Positive kernels for the spin-½ chain with Ising couplings (1/r)(3/4)^(r − 1) and a transverse field

Each site n ∈ ℤ has a spin Sₙ of length ½ (ħ = 1), and

H = Σₙ Σᵣ J(r) SˣₙSˣₙ₊ᵣ + Σₙ [−0.25 Sᶻₙ],

with J(r) = (1/r)(3/4)^(r − 1) for every r ≥ 1. Bound the ground-state energy per site, e, with no cut-off on the range.

Bounds are rounded outwards (lower ones down, upper ones up), and each term of a lower bound, such as the self-energy, is rounded down. Gaps and percentages come from the printed numbers.

For a block of ℓ adjacent spins with total spin T, let Q(ℓ) = (Tˣ)² ≥ 0. Summed over positions, it holds each pair at distance r < ℓ with weight 2(ℓ − r), and each (Sˣₙ)² with weight ℓ. Since J = 1, 3/8, 3/16, 27/256, 81/1280, 81/2048, … is convex, the numbers a(ℓ) = [J(ℓ − 1) − 2J(ℓ) + J(ℓ + 1)]/2 are positive: a(4) = 51/2560, a(5) ≈ 0.00923, a(6) ≈ 0.00480, a(7) ≈ 0.00269, …. Per site, the sum of a(ℓ)Q(ℓ) over ℓ ≥ 4 is ½G(0) (Sˣₙ)² + Σᵣ G(r) SˣₙSˣₙ₊ᵣ, where G equals J for r ≥ 3 and continues inwards along a straight line, G(2) = 69/256, G(1) = 45/128 and G(0) = 111/256. G is called a positive kernel because this operator is nonnegative. Odd blocks have half-integer spin and Q ≥ 1/4, so it is even at least (1/4)[a(5) + a(7) + …] ≥ 0.0034.

Taking that operator out of H leaves J − G = 83/128 at r = 1 and 27/256 at r = 2, the short-range terms, and the self-energy −(111/512) (Sˣₙ)² = −111/2048. Apart from that constant, this is the sum of the translates of

K = (83/256) (Sˣ₁Sˣ₂ + Sˣ₂Sˣ₃) + (27/256) Sˣ₁Sˣ₃ − (1/12) (Sᶻ₁ + Sᶻ₂ + Sᶻ₃),

and so at least K's lowest level per site. The sectors of K begin at −0.1817 for even parity of the number of steps down from all spins up and −0.157 for odd. So e ≥ −0.1817 − 0.0542 + 0.0034 = −0.2325.

A matrix-product state of bond dimension 24, with blocks of over 49 spins bounded piecewise by Cauchy–Schwarz, gives e ≤ −0.2094. It has ⟨Q(4)⟩ = 0.15, ⟨Q(5)⟩ = 0.37, ⟨Q(6)⟩ = 0.21, ⟨Q(7)⟩ = 0.44 and ⟨Q(12)⟩ = 0.40. Its Σ a(ℓ)[⟨Q(ℓ)⟩ − min Q(ℓ)] over 4 ≤ ℓ ≤ 49 is 0.0070, which is 30% of the gap from −0.2094 down to −0.2325.

Using only blocks with ℓ ≥ 6 gives G(0), …, G(4) ≈ 0.1819, 0.1582, 0.1345, 0.1107, 0.0870, so J − G ≈ 0.8418, 0.2405, 0.0768, 0.0185. Sharing each remaining term unevenly among its copies on five spins gives

K = 0.22 Sˣ₁Sˣ₂ + 0.2009 Sˣ₂Sˣ₃ + 0.2009 Sˣ₃Sˣ₄ + 0.22 Sˣ₄Sˣ₅ + 0.14 Sˣ₁Sˣ₃ − 0.0395 Sˣ₂Sˣ₄ + 0.14 Sˣ₃Sˣ₅ + 0.0384 Sˣ₁Sˣ₄ + 0.0384 Sˣ₂Sˣ₅ + 0.0185 Sˣ₁Sˣ₅ − 0.01 Sᶻ₁ − 0.115 Sᶻ₂ − 0.115 Sᶻ₄ − 0.01 Sᶻ₅.

The sectors of K begin at −0.1932 for even parity and −0.1932 for odd. So e ≥ −0.1932 − 0.0228 (self-energy) + 0.0010 (odd blocks) − 0.0001 (rounding of the couplings) = −0.2151.

Below, couplings that fit in a cluster are bounded by minimizing over density matrices with equal left and right marginals. The longer ones are each set to their least value, −0.25 J(r), or absorbed in a kernel that equals J at those distances. It is the straight line, or an optimized one that may hold any squares of weighted sums of 25 adjacent spins and reweight the odd blocks. A gap is the distance to −0.2094 as a fraction of |e| ≈ 0.2094.

spins | ΣJ beyond the cluster | bond by bond | gap | straight line | gap | optimized | gap | its time
3 | 0.47 | −0.326 | 56% | −0.225 | 7.4% | −0.222 | 6.0% | 0.07 s
4 | 0.29 | −0.299 | 43% | −0.2183 | 4.3% | −0.2174 | 3.8% | 0.1 s
5 | 0.18 | −0.252 | 20% | −0.2147 | 2.5% | −0.2132 | 1.8% | 0.1 s
6 | 0.12 | −0.246 | 17% | −0.2129 | 1.7% | −0.2123 | 1.4% | 0.1 s
7 | 0.078 | −0.227 | 8.4% | −0.2117 | 1.1% | −0.2110 | 0.76% | 1 s

Altogether −0.2110 ≤ e ≤ −0.2094. The lower bound comes from the table's optimized entry for seven spins, by a separate certificate that is not printed. On seven spins the optimized kernel leaves a gap of 0.0016, 11 times smaller than the 0.0176 from bounding far bonds one by one. The kernels there, and the uncertified means of SˣₙSˣₙ₊ᵣ, are:

r | J | straight-line G | optimized G | mean with the optimized G | in the trial state
0 | – | 0.087 | 0.050 | – | –
1 | 1.0 | 0.078 | 0.038 | −0.201 | −0.209
2 | 0.38 | 0.069 | 0.028 | 0.187 | 0.198
3 | 0.19 | 0.060 | 0.023 | −0.184 | −0.196
4 | 0.11 | 0.052 | 0.021 | 0.183 | 0.195
5 | 0.063 | 0.043 | 0.021 | −0.186 | −0.195
6 | 0.040 | 0.034 | 0.025 | 0.198 | 0.194